Ground-state phase diagram of the Ising model on the lattice of coupled ladders

The infinite lattice of coupled ladders has sites (0,0), (3,0), repeated with periods (0,3) and (7,0), with metric R² = x² + y². Each site has a spin σ = ±1, and H = Σ J σᵢσⱼ, counting each pair once, with couplings labelled by symmetry class.

class | R² | example | pairs per site
1 | 9 | (0,0) to (0,3) | 1
1′ | 9 | (0,0) to (3,0) | 1/2
2 | 16 | (−4,0) to (0,0) | 1/2
9 | 58 | (0,0) to (7,3) | 2

Bound the ground-state energy per site, E₀, for all real J₁, J₁′, J₂ and J₉.

With spatial averages C = ⟨σᵢσⱼ⟩, the energy per site is E = J₁C₁ + (1/2)J₁′C₁′ + (1/2)J₂C₂ + 2J₉C₉. An inequality that holds in every state of a small cluster can be averaged over all the cluster's symmetry images. That makes it a linear constraint on these moments in any configuration, periodic or not. Below, a, b, c, … are the values on a cluster's sites, in order, and brackets give the classes of their pairs.

On the 4-site cluster a (0,3), b (0,0), c (3,0), d (7,0) [ab in class 1; bc in 1′; cd in 2; da in 9], one of a = b, b = c, c = d, d ≠ a must fail. Their failure rates obey (1 − C₁)/2 + (1 − C₁′)/2 + (1 − C₂)/2 + (1 + C₉)/2 ≥ 1, or L₁ = 2 − C₁ − C₁′ − C₂ + C₉ ≥ 0.
On the 4-site cluster a (0,0), b (0,3), c (3,3), d (−4,0) [ab in 1; bc in 1′; da in 2; cd in 9], one of a = b, b = c, c = d, d ≠ a must fail. Their failure rates obey (1 − C₁)/2 + (1 − C₁′)/2 + (1 − C₉)/2 + (1 + C₂)/2 ≥ 1, or L₂ = 2 − C₁ − C₁′ + C₂ − C₉ ≥ 0.
On a (0,3), b (0,0), c (−4,0), d (3,3) [ab in 1; da in 1′; bc in 2; cd in 9], one of a = b, b = c, c = d, d ≠ a must fail. Their failure rates obey (1 − C₁)/2 + (1 − C₂)/2 + (1 − C₉)/2 + (1 + C₁′)/2 ≥ 1, or L₃ = 2 − C₁ + C₁′ − C₂ − C₉ ≥ 0.
On the sites of L₂, one of a = b, b ≠ c, c ≠ d, d ≠ a must fail. Their failure rates obey (1 − C₁)/2 + (1 + C₁′)/2 + (1 + C₉)/2 + (1 + C₂)/2 ≥ 1, or L₄ = 2 − C₁ + C₁′ + C₂ + C₉ ≥ 0.
On a (0,3), b (3,3), c (−4,0), d (0,0) [da in 1; ab in 1′; cd in 2; bc in 9], one of a = b, b = c, c = d, d ≠ a must fail. Their failure rates obey (1 − C₁′)/2 + (1 − C₉)/2 + (1 − C₂)/2 + (1 + C₁)/2 ≥ 1, or L₅ = 2 + C₁ − C₁′ − C₂ − C₉ ≥ 0.
On a (3,0), b (0,0), c (0,3), d (7,0) [bc in 1; ab in 1′; da in 2; cd in 9], one of a = b, b ≠ c, c ≠ d, d ≠ a must fail. Their failure rates obey (1 − C₁′)/2 + (1 + C₁)/2 + (1 + C₉)/2 + (1 + C₂)/2 ≥ 1, or L₆ = 2 + C₁ − C₁′ + C₂ + C₉ ≥ 0.
On a (0,0), b (−4,0), c (3,3), d (0,3) [da in 1; cd in 1′; ab in 2; bc in 9], one of a = b, b ≠ c, c ≠ d, d ≠ a must fail. Their failure rates obey (1 − C₂)/2 + (1 + C₉)/2 + (1 + C₁′)/2 + (1 + C₁)/2 ≥ 1, or L₇ = 2 + C₁ + C₁′ − C₂ + C₉ ≥ 0.
On a (0,3), b (−7,0), c (−4,0), d (0,0) [da in 1; bc in 1′; cd in 2; ab in 9], one of a = b, b ≠ c, c ≠ d, d ≠ a must fail. Their failure rates obey (1 − C₉)/2 + (1 + C₁′)/2 + (1 + C₂)/2 + (1 + C₁)/2 ≥ 1, or L₈ = 2 + C₁ + C₁′ + C₂ − C₉ ≥ 0.

These, with the obvious 1 + C₁ ≥ 0, 1 − C₁ ≥ 0, 1 + C₁′ ≥ 0, 1 − C₁′ ≥ 0, 1 + C₂ ≥ 0, 1 − C₂ ≥ 0, 1 + C₉ ≥ 0 and 1 − C₉ ≥ 0, enclose a polytope with 8 vertices. As E is linear, its least value at a vertex bounds E₀ from below.

vertex | k with Lₖ = 0 | C₁ | C₁′ | C₂ | C₉ | E
I | 1, 2, 3, 5 | 1 | 1 | 1 | 1 | (2J₁ + J₁′ + J₂ + 4J₉)/2
II | 2, 3, 4, 8 | 1 | −1 | −1 | 1 | (2J₁ − J₁′ − J₂ + 4J₉)/2
III | 1, 2, 4, 6 | 1 | 1 | −1 | −1 | (2J₁ + J₁′ − J₂ − 4J₉)/2
IV | 1, 3, 4, 7 | 1 | −1 | 1 | −1 | (2J₁ − J₁′ + J₂ − 4J₉)/2
V | 1, 5, 6, 7 | −1 | 1 | 1 | −1 | (J₁′ + J₂ − 2J₁ − 4J₉)/2
VI | 2, 5, 6, 8 | −1 | 1 | −1 | 1 | (J₁′ + 4J₉ − 2J₁ − J₂)/2
VII | 3, 5, 7, 8 | −1 | −1 | 1 | 1 | (J₂ + 4J₉ − 2J₁ − J₁′)/2
VIII | 4, 6, 7, 8 | −1 | −1 | −1 | −1 | (−2J₁ − J₁′ − J₂ − 4J₉)/2

Periodic structures realize these:
I: σ = +1 everywhere.
II: σ = −1 only where x ≡ 3 mod 7 (2-site cell).
III: σ = −1 only where x ≡ 0, 3 mod 14 (4-site cell).
IV: σ = −1 only where x ≡ 0 mod 2 (4-site cell).
V: σ = −1 only where y ≡ 0 mod 2 (4-site cell).
VI: σ = −1 only where x + 7y ≡ 0, 3 mod 14 (4-site cell).
VII: σ = −1 only where x + y ≡ 0 mod 2 (4-site cell).
VIII: σ = −1 only where 2x + 7y ≡ 0, 13 mod 14 (4-site cell).

As all 8 are realized, the bound is always exact. A realized vertex is a ground state wherever no adjacent vertex (in brackets) is lower, for example:
VI: 2J₁ + J₂ ≥ 0 (I), 2J₁ ≥ J₁′ (II), J₁ ≥ 2J₉ (III), J₂ ≥ 4J₉ (V), J₂ ≥ J₁′ (VII), J₁′ + 4J₉ ≤ 0 (VIII).
VII: 2J₁ + J₁′ ≥ 0 (I), 2J₁ ≥ J₂ (II), J₁ ≥ 2J₉ (IV), J₁′ ≥ 4J₉ (V), J₁′ ≥ J₂ (VI), J₂ + 4J₉ ≤ 0 (VIII).
VIII: J₁ + 2J₉ ≥ 0 (II), 2J₁ + J₁′ ≥ 0 (III), 2J₁ + J₂ ≥ 0 (IV), J₁′ + J₂ ≥ 0 (V), J₁′ + 4J₉ ≥ 0 (VI), J₂ + 4J₉ ≥ 0 (VII).

The last table starts from the box in which each moment has its own range, and admits the Lₖ by cluster size. It counts the region's vertices and those that a structure realizes. The searches whose results were kept took 0.01 s, with candidate clusters and inequalities already listed.

inequalities | vertices | realized | relative volume
none | 16 | 8 | 1.50
up to 4 sites | 8 | 8 | 1.00